Anticommutation bounds for the Kitaev model in a field on a ring of 13

With Pauli matrices X, Y, Z on 13 sites, H is the sum of
−XᵢXⱼ on i–j = 3–4, 5–6, 7–8, 10–11, 12–13
−2YᵢYⱼ on i–j = 1–2, 4–5, 9–10, 11–12
−3ZᵢZⱼ on i–j = 1–13, 2–3, 6–7, 8–9
−2Zᵢ on every site
Bound its lowest eigenvalue E₀.

Bounds, including those on the stars' eigenvalues, are rounded outwards (lower ones down, upper ones up). Percentages come from the printed bounds.

The 26 terms alone give E₀ ≥ −5×1 − 17×2 − 4×3 = −51. If strings P anticommute in pairs, (Σ cP)² = Σ c². Split H into such groups, and add up their minima:
  −X₃X₄ − 2Y₄Y₅ − 2Z₄ ≥ −3
  −X₅X₆ − 3Z₆Z₇ ≥ −√10
  −X₇X₈ − 2Z₇ ≥ −√5
  −X₁₀X₁₁ − 2Y₁₁Y₁₂ − 2Z₁₁ ≥ −3
  −X₁₂X₁₃ − 3Z₁Z₁₃ ≥ −√10
  −2Y₁Y₂ − 3Z₂Z₃ ≥ −√13
  −2Y₉Y₁₀ − 3Z₈Z₉ ≥ −√13
  the 10 terms left, one by one, ≥ −20
So E₀ ≥ −2×3 − 2×√10 − √5 − 2×√13 − 10×2 ≥ −41.772.

Halving some terms between two groups does better:
  −0.5X₃X₄ − Y₄Y₅ − 2Z₄ ≥ −√5.25
  −0.5X₃X₄ − 2Z₃ ≥ −√4.25
  −0.5X₅X₆ − Y₄Y₅ − 2Z₅ ≥ −√5.25
  −0.5X₅X₆ − 3Z₆Z₇ ≥ −√9.25
  −0.5X₇X₈ − 2Z₇ ≥ −√4.25
  −0.5X₇X₈ − 2Z₈ ≥ −√4.25
  −0.5X₁₀X₁₁ − Y₉Y₁₀ − 2Z₁₀ ≥ −√5.25
  −0.5X₁₀X₁₁ − Y₁₁Y₁₂ − 2Z₁₁ ≥ −√5.25
  −0.5X₁₂X₁₃ − Y₁₁Y₁₂ − 2Z₁₂ ≥ −√5.25
  −0.5X₁₂X₁₃ − 2Z₁₃ ≥ −√4.25
  −Y₁Y₂ − 3Z₁Z₁₃ ≥ −√10
  −Y₁Y₂ − 3Z₂Z₃ ≥ −√10
  −Y₉Y₁₀ − 3Z₈Z₉ ≥ −√10
  the 4 terms left, one by one, ≥ −8
So E₀ ≥ −5×√5.25 − 4×√4.25 − √9.25 − 3×√10 − 4×2 ≥ −40.231.

Or split H into stars, each with the field on a site and half of each of its bonds. Their lowest eigenvalues are at least −3.641 for {1,2,9}, −3.536 for {3,6,7,8,13} and −2.292 for {4,5,10,11,12}, so E₀ ≥ −40.063.

From above, take a stabilizer state with Z₁ = Z₂ = Z₃ = Z₄ = Z₅ = Z₆ = Z₇ = Z₈ = Z₉ = Z₁₀ = Z₁₁ = Z₁₂ = Z₁₃ = +1. Then Z₁Z₁₃ = Z₁·Z₁₃ = +1, Z₂Z₃ = Z₂·Z₃ = +1, Z₆Z₇ = Z₆·Z₇ = +1 and Z₈Z₉ = Z₈·Z₉ = +1. The other 9 terms average 0, as each anticommutes with one of these (X₃X₄ with Z₃, X₅X₆ with Z₅, X₇X₈ with Z₇, X₁₀X₁₁ with Z₁₀, X₁₂X₁₃ with Z₁₂, Y₁Y₂ with Z₁, Y₄Y₅ with Z₄, Y₉Y₁₀ with Z₉, …). So E₀ ≤ −4×3 − 13×2 = −38.

A Lanczos vector on 8192 states certifies E₀ ≤ −39.77817. Relative to that upper bound, the groups are 1.1% off, the stars 0.72% and the stabilizer state 4.5%. A moment bound minimizes ⟨H⟩ requiring only ⟨O†O⟩ ≥ 0, for O in the span of 1 and:
  the 39 single Paulis (127 moments after symmetry): E₀ ≥ −40.430, 1.6% off
  the 26 terms, knowing only which anticommute (Lovász): E₀ ≥ −39.944, 0.42% off
  the terms, with their true products (308 moments): E₀ ≥ −39.840, 0.16% off
  + all strings on a site or bond (1090 moments, 0.6 s): E₀ ≥ −39.7785, <0.001% off
  + products of touching terms (1304 moments, 0.9 s): E₀ ≥ −39.7782, <0.001% off

Uncertified means of each type of term:
term | Lovász | last relaxation | a ground state
XX | 0.200 | 0.142 | 0.142
YY | 0.340 | 0.335 | 0.335
ZZ | 0.975 | 0.972 | 0.972
Z | 0.943 | 0.951 | 0.951